The one-dimensional soft-Coulomb model of [H–He–He–H–H]³⁺

Four electrons on a continuous line repel by w(r) = 1/√(r² + 1), in atomic units. Fixed nuclei of charges 1, 2, 2, 1 and 1 at x = −4, −2, 0, 2 and 4 attract each with v(x) = −1/√((x + 4)² + 1) − 2/√((x + 2)² + 1) − 2/√(x² + 1) − 1/√((x − 2)² + 1) − 1/√((x − 4)² + 1). E is the lowest singlet, and E′ the lowest triplet. Nuclear repulsion is not included.

Bounds, including those on v and orbital energies, are rounded outwards (lower ones down, upper ones up). Gaps come from the printed numbers.

Cutting the line at ±10 with Neumann conditions can only lower E, and v ≥ −0.766 outside. With one, two, three or four electrons out there, their repulsion dropped and the rest bounded as below, the energy is at least −8.561 − 0.766 = −9.327, −6.429 − 2 × 0.766 = −7.961, −3.540 − 3 × 0.766 = −5.838 or −4 × 0.766 = −3.064. So a lower bound for |x| < 10 holds on the whole line, up to −9.327.

At the nuclei, v(−4) = −1 − 2/√5 − 2/√17 − 1/√37 − 1/√65 = −2.668, v(−2) = −1/√5 − 2 − 2/√5 − 1/√17 − 1/√37 = −3.749, v(0) = −1/√17 − 2/√5 − 2 − 1/√5 − 1/√17 = −3.827, v(2) = −1/√37 − 2/√17 − 2/√5 − 1 − 1/√5 = −2.991 and v(4) = −1/√65 − 2/√37 − 2/√17 − 1/√5 − 1 = −2.385. Inside the cuts, orbitals 1 to 4 have energies of at least −3.540, −3.066, −2.606, −2.262. Dropping w gives E ≥ −2 × 3.540 − 2 × 3.066 = −13.212.

A preliminary trial state gives E ≤ −10.23. Bazley's inequality w ≥ P[P(w + c)⁻¹P]⁻¹P − c holds for any projection P and shift c > 0. If P keeps the orbital products with energy under the cutoff −10.23 + 6c, all others stay at or above −10.23, and a finite matrix gives the bound. Projected singly, the pairs in the orbitals (1,1,2,2), even or odd under exchange, would trade means for harmonic means:
pair | number | ⟨w⟩ | 1/⟨1/(w + 0.02)⟩ − 0.02
(1,1) even | 1 | 0.699 | 0.618
(1,2) odd | 3 | 0.574 − 0.132 ≈ 0.442 | 0.394
(1,2) even | 1 | 0.574 + 0.132 ≈ 0.706 | 0.621
(2,2) even | 1 | 0.554 | 0.425
First order is about −13.212 + 0.699 + 3 × 0.442 + 0.706 + 0.554 ≈ −9.927. The cutoff −10.11 keeps 76 singlets and gives −10.250. The best trial state's main configurations in the first eight orbitals have these uncertified weights.
orbitals | energy | in that matrix's lowest state | in the best trial state
(1,1,2,2) | −2 × 3.540 − 2 × 3.066 = −13.212 | 0.5965 | 0.5895
(1,1,2,4) | −2 × 3.540 − 3.066 − 2.262 = −12.408 | 0.2028 | 0.2051
(1,2,2,3) | −3.540 − 2 × 3.066 − 2.606 = −12.278 | 0.0785 | 0.0792
(1,1,2,3) | −2 × 3.540 − 3.066 − 2.606 = −12.752 | 0.0700 | 0.0709
(1,1,3,3) | −2 × 3.540 − 2 × 2.606 = −12.292 | 0.0228 | 0.0228
(1,2,3,4) | −3.540 − 3.066 − 2.606 − 2.262 = −11.474 | 0.0048 | 0.0054
(1,1,4,4) | −2 × 3.540 − 2 × 2.262 = −11.604 | 0.0047 | 0.0049
all others | – | 0.0199 | 0.0222

Rayleigh–Ritz with walls at ±10 gives upper bounds, and gaps are relative to w's effect, 2.98.
c | cutoff | Neumann states | lower | upper | gap | time
0.02 | −10.11 | 76 | −10.250 | −10.233 | 0.57% | 50 ms
0.2 | −9.03 | 217 | −10.2400 | −10.2347 | 0.18% | 90 ms
0.5 | −7.23 | 854 | −10.2367 | −10.2353 | 0.047% | 0.38 s
So −10.2367 ≤ E ≤ −10.2353. Removing electrons in turn (the least spin is lowest, by Lieb–Mattis) leaves [H–He–He–H–H]⁴⁺ in [−8.56030, −8.55998], costing 1.67500 to 1.67672, then [H–He–He–H–H]⁵⁺ in [−6.42867, −6.42866], costing 2.13131 to 2.13164, then [H–He–He–H–H]⁶⁺ in [−3.53914, −3.53913], costing 2.88952 to 2.88954.

The same method encloses the other state.
state | bound without w (inside the cuts) | main orbitals and weight | lower | upper | minus E
lowest triplet | −12.752 | (1,1,2,3), 64% | −10.0879 | −10.0865 | [0.1474, 0.1502]

Moving the five nuclei gives:
spacings | nuclear repulsion | that plus E | E′ − E
1, 1, 1, 1 | 9w(1) + 6w(2) + 3w(3) + w(4) = 10.2385 | [−2.8660, −2.8647] | [0.4436, 0.4477]
1.5, 1.5, 1.5, 1.5 | 9w(1.5) + 6w(3) + 3w(4.5) + w(6) = 7.7049 | [−3.7952, −3.7934] | [0.2486, 0.2549]
2, 2, 2, 2 | 9w(2) + 6w(4) + 3w(6) + w(8) = 6.09737 | [−4.1394, −4.1379] | [0.1474, 0.1502]
2.5, 2.5, 2.5, 2.5 | 9w(2.5) + 6w(5) + 3w(7.5) + w(10) = 5.0152 | [−4.2493, −4.2466] | [0.0938, 0.1011]
3.5, 3.5, 3.5, 3.5 | 9w(3.5) + 6w(7) + 3w(10.5) + w(14) = 3.6767 | [−4.2635, −4.2592] | [0.0511, 0.0612]
The total falls at each step outwards.